The magnetization curve of the spin-1 Heisenberg diamond chain

Each cell n ∈ ℤ has spins aₙ, bₙ and cₙ of length 1 (ħ = 1), and

H = H₀ − h Sᶻ_total, with H₀ = Σₙ [aₙ·bₙ + aₙ·cₙ + bₙ·aₙ₊₁ + cₙ·aₙ₊₁ + bₙ·cₙ].

Bound M, the ground state's Sᶻ per cell, for h ≥ 0.

Bounds on energies, M and h are rounded outwards (lower ones down, upper ones up). Widths come from the printed bounds.

Let e(h) be the ground-state energy per cell. At h = 2.5, the translates of

K = a₁·b₁ + a₁·c₁ + b₁·a₂ + c₁·a₂ + b₁·c₁ − 1.25 aᶻ₁ − 1.25 aᶻ₂ − 2.5 bᶻ₁ − 2.5 cᶻ₁

add up to H. The lowest sectors of K begin at −6.538 for total Sᶻ = 0 (19 states), −6.5524 for 1 (16), −6.030 for 2 (10) and −4.720 for 3 (4). The lowest is a root of 32λ⁴ + 240λ³ − 186λ² − 2761λ − 1575. So e(2.5) ≥ −6.553.

Below, L ≤ e comes in the same way from clusters of up to seven spins, with optimized weights. These are separate certificates, which are not printed, and L(2.5) = −6.433 improves on the bound from K. A matrix-product state with ⟨H₀⟩ ≤ ε and magnetization m (both rounded safely) gives e ≤ U = ε − hm, rounded up. Reversing all spins shows that M ≥ 0 for h > 0. A ground state at h is a trial state at h′, so (h′ − h)M ≤ U(h) − L(h′), and the best h′ on each side gives the last column. A cluster certificate proves M = 3 for h > 6.001.

h | ε | m | U | L | proved M
0 | −3.8938 | 1 | −3.8938 | −3.999 | within ±1.02
0.5 | −3.8938 | 1 | −4.3938 | −4.449 | 0.78 to 1.02
1 | −3.8938 | 1 | −4.8938 | −4.932 | 0.89 to 1.03
1.5 | −3.8938 | 1 | −5.3938 | −5.424 | 0.944 to 1.040
2 | −3.8938 | 1 | −5.8938 | −5.923 | 0.96 to 1.08
2.5 | −3.8938 | 1 | −6.3938 | −6.433 | 0.97 to 1.26
3 | −3.2599 | 1.2235 | −6.9304 | −7.022 | 1.00 to 1.55
3.5 | −2.3973 | 1.4891 | −7.6091 | −7.704 | 1.17 to 1.78
4 | −1.41 | 1.7524 | −8.4196 | −8.496 | 1.43 to 2.04
4.5 | −0.3094 | 2.0117 | −9.362 | −9.438 | 1.73 to 2.30
5 | 0.9705 | 2.2811 | −10.435 | −10.509 | 1.99 to 2.51
5.5 | 2.3856 | 2.5506 | −11.6427 | −11.688 | 2.26 to 2.72
6 | 5.00001 | 3 | −12.99999 | −13.00001 | 2.62 to 3
6.5 | 5 | 3 | −14.5 | −14.5 | 3

The trial energy −3.8938 − h exceeds L(0) by at most 0.106 and L(2.5) by at most 0.0392, so 1 − 0.106/h ≤ M ≤ 1 + 0.0392/(2.5 − h) in between. For 0.625 ≤ h ≤ 1.875, this keeps M within 0.83 to 1.07, where 1 is 1/3 of saturation. The trial state at h = 0 has, averaged over n, ⟨aᶻₙ⟩ = −0.750, ⟨bᶻₙ⟩ = 0.875, ⟨cᶻₙ⟩ = 0.875, ⟨aₙ·bₙ⟩ = −1.224, ⟨aₙ·cₙ⟩ = −1.224, ⟨bₙ·aₙ₊₁⟩ = −1.224, ⟨cₙ·aₙ₊₁⟩ = −1.224 and ⟨bₙ·cₙ⟩ = 1.000.

At h = 1.5, the rows 0.5 and 2.5 give (−4.449 + 5.3938)/1 ≤ M ≤ (−5.3938 + 6.433)/1. That interval depends on the cluster (a run of sites in the order a₁, b₁, c₁, a₂, …) as follows.

best of up to three clusters of each length, by the sum of both L | L(0.5) | L(2.5) | M(1.5) | width, as a part of saturation | time
a₁…a₂ | −5.116 | −6.553 | 0.27 to 1.16 | 30% | 0.06 s
a₁…b₂ | −4.899 | −6.539 | 0.49 to 1.15 | 22% | 0.2 s
a₁…c₂ | −4.501 | −6.509 | 0.89 to 1.12 | 7.7% | 0.5 s
first table (up to 7 spins) | −4.449 | −6.433 | 0.944 to 1.040 | 3.2% | 0.8 s

The rounded table can't prove an exactly flat plateau, but it limits how wide one can be. A state of magnetization M has ⟨H₀⟩ ≥ L + hM for every row of the first table. To be a ground state it must lie at or below every trial energy, which is possible only between the fields listed here for chosen values of M.

M | ⟨H₀⟩ ≥ | lowest h | highest h
0 | −3.999 | 0 | (−3.8938 + 3.999)/1 ≤ 0.11
1 | −3.923 | 0 | (−3.2599 + 3.923)/(1.2235 − 1) ≤ 2.97
2 | −0.438 | (−0.438 + 1.41)/(2 − 1.7524) ≥ 3.92 | (0.9705 + 0.438)/(2.2811 − 2) ≤ 5.02